Moment hierarchy for the spin-1/2 XXZ model on the bilayer ruby lattice, J = (1, 1, 1), Δ = 0.5

Spins 1/2 with Pauli matrices X, Y, Z sit on the infinite bilayer ruby lattice. Its 2D cell has twelve sites (A1 to A12), and A4(0,1) is A4 shifted by (0,1) cells. Each cell's 30 bonds form three symmetry classes:
class 1, J₁ = 1: A1–A3, A1–A9, A2–A4, A2–A5, A3–A9, A4–A5, A6–A8, A6–A12, A7–A10, A7–A11, A8–A12, A10–A11 (in a layer, making triangles)
class 2, J₂ = 1: A1–A2, A1–A4(0,1), A2–A9(−1,0), A3–A4(1,0), A3–A5, A5–A9(0,−1), A6–A10(1,0), A6–A11, A7–A8, A7–A12(−1,0), A8–A10(0,1), A11–A12(0,−1) (in a layer, making hexagons)
class 3, J₃ = 1: A1–A8, A2–A7, A3–A6, A4–A10, A5–A11, A9–A12 (rungs, making dimers)
H = Σ J (XᵢXⱼ + YᵢYⱼ + Δ ZᵢZⱼ) counts each bond once, with Δ = 0.5. Bound the ground-state energy per site, e.

Bounds and proved ranges are rounded outwards (lower ends down, upper ends up). Gaps and percentages come from the printed numbers.

Let t₁, t₂, t₃ be the means of ⟨XX + YY⟩ over each class and z₁, z₂, z₃ those of ⟨ZZ⟩ over each class. Then e = t₁ + t₂ + 0.5 t₃ + 0.5 z₁ + 0.5 z₂ + 0.25 z₃. Averaged over spin rotations about z, a bond has ⟨XX⟩ = ⟨YY⟩ = t/2. One bond splits into blocks with ZZ = −1 and 1, with levels −2.5, 1.5, 0.5. Term by term, e ≥ −(5/2) × 2.5 = −6.2500.

Any state bounds e from above. These repeat a unit along the given cell vectors, perhaps with commuting or disjoint gates on top, so that interval arithmetic can evaluate them on the infinite lattice.
optimized unit | repeated by | e ≤
24 unentangled spins | (1,0) (1,−2) | −1.8333
24 spins with 60 commuting gates exp(−iθSᶻSᶻ), one a bond, in local axes | (1,0) (1,−2) | −2.2212
two 12-site clusters | (1,0) (1,−2) | −2.1736
two 12-site clusters joined by eight 3-site gates | (1,0) (1,−2) | −2.2904

The matrix ⟨P†Q⟩ over any list of operators is positive semidefinite in every state. A ground state averaged over symmetries keeps its energy, so entries can be equated under translations and 24 point operations, and many vanish or coincide by spin symmetries and time reversal. Optimizing over the remaining entries, or moments, is a semidefinite program, whose dual certificate is verified in interval arithmetic. The list is centred on A1, with 1 included, and reach is the sum of an operator's sites' distances from the centre, in bonds. For example, with A1, A3, A2, A8 as sites 0 to 3, the matrix's real part includes
P \ Q | X₀ | X₁ | X₂ | iZ₀Y₂ | iZ₀Y₃
X₀ | 1 | (1/2)t₁ | (1/2)t₂ | (1/2)t₂ | (1/2)t₃
X₁ | (1/2)t₁ | 1 | ⟨X₁X₂⟩ | 0 | 0
X₂ | (1/2)t₂ | ⟨X₁X₂⟩ | 1 | −z₂ | 0
iZ₀Y₂ | (1/2)t₂ | 0 | −z₂ | 1 | ⟨Y₂Y₃⟩
iZ₀Y₃ | (1/2)t₃ | 0 | 0 | ⟨Y₂Y₃⟩ | 1

rung | operators added (how many) | moments | e ≥ | relative gap to −2.2904 | seconds
1 | X, Y, Z to reach 1 (18); H's own bond strings to reach 1 (15) | 16 | −2.9082 | 27% | <0.1
2 | X, Y, Z to reach 2 (54); H's own bond strings to reach 4 (84) | 376 | −2.8771 | 26% | 0.1
3 | other Pauli strings on bonds to reach 2 (36) | 385 | −2.6813 | 17% | 0.1
4 | products of spins two steps apart to reach 2 (189) | 1359 | −2.6041 | 14% | 1
5 | three-spin products to reach 2 (270) | 1359 | −2.5748 | 12% | 2
6 | X, Y, Z to reach 3 (114); other Pauli strings on bonds to reach 4 (168); products of spins two steps apart to reach 3 (261); three-spin products to reach 3 (756) | 4018 | −2.5029 | 9.3% | 33
Three-spin products live on connected triples.

Starting from rung 5's −2.5748, each group of operators is either dropped or extended by one shell, and the extensions' gains were used to choose rung 6:
operators | e ≥ if dropped | next reach (how many) | moments | e ≥ if extended
X, Y, Z | −2.5748 | 3 (114) | 2156 | −2.5470
H's own bond strings | −2.5839 | 5 (186) | 2604 | −2.5600
other Pauli strings on bonds | −2.5748 | 3 (144) | 2021 | −2.5442
products of spins two steps apart | −2.6242 | 3 (261) | 1727 | −2.5701
three-spin products | −2.6041 | 3 (756) | 2021 | −2.5200
Dropping products of spins two steps apart costs most, 0.0494 or 17% of that rung's gap. Of the extensions that were run, that of three-spin products gains most, 0.0548 or 19% of that rung's gap. Adding other Pauli strings on bonds gained 0.1958 at first, but none of that is lost by dropping them now.

Rung 6 raises the −6.2500 found by hand to −2.5029, with a separate certificate that isn't printed. So −2.5029 ≤ e ≤ −2.2904, which is 0.4571 to 0.6696 below the unentangled state's −1.8333. Diagonalizing 12 sites with periods (1,0) (0,1) gives an uncertified −2.0626, which the upper bound rules out for the infinite lattice. Minimizing and maximizing a mean under rung 5 and e ≤ −2.2904 bounds it too.
symmetry-averaged mean | rung 6, uncertified | best trial state | proved range
t₁ | −0.523 | −0.442 | −0.659 to −0.167
t₂ | −1.108 | −1.017 | −1.336 to −0.571
t₃ | −1.153 | −1.136 | not run
z₁ | −0.146 | −0.123 | not run
z₂ | −0.288 | −0.253 | not run
z₃ | −0.313 | −0.301 | −0.777 to 0.231
XX on A1–A6 (2 steps) | 0.211 | not run | −0.025 to 0.321
XX on A1–A5 (2 steps) | 0.211 | not run | −0.052 to 0.447
XX on A1–A11 (3 steps) | −0.209 | not run | −0.576 to 0.315
XX on A1–A10 (3 steps) | −0.207 | not run | not run
XX on A1–A11(1,0) (4 steps) | 0.416 | not run | not run

At other values of Δ, rung 5 and a state with commuting gates, its repeating unit and angles chosen afresh for each row, give these bounds, beside some of the rung's uncertified means:
Δ | e ≥ | e ≤ | relative gap | z₁ | z₂ | z₃ | XX on A1–A6
−0.1 | −2.2509 | −2.0035 | 12% | −0.08 | −0.23 | −0.24 | 0.24
0.1 | −2.3438 | −2.0654 | 13% | −0.11 | −0.26 | −0.26 | 0.23
0.3 | −2.4514 | −2.1386 | 15% | −0.14 | −0.29 | −0.30 | 0.23
0.7 | −2.7157 | −2.3117 | 17% | −0.19 | −0.37 | −0.38 | 0.20
0.9 | −2.8794 | −2.4087 | 20% | −0.23 | −0.44 | −0.45 | 0.18
1.3 | −3.3103 | −2.9065 | 14% | −0.29 | −0.62 | −0.63 | 0.13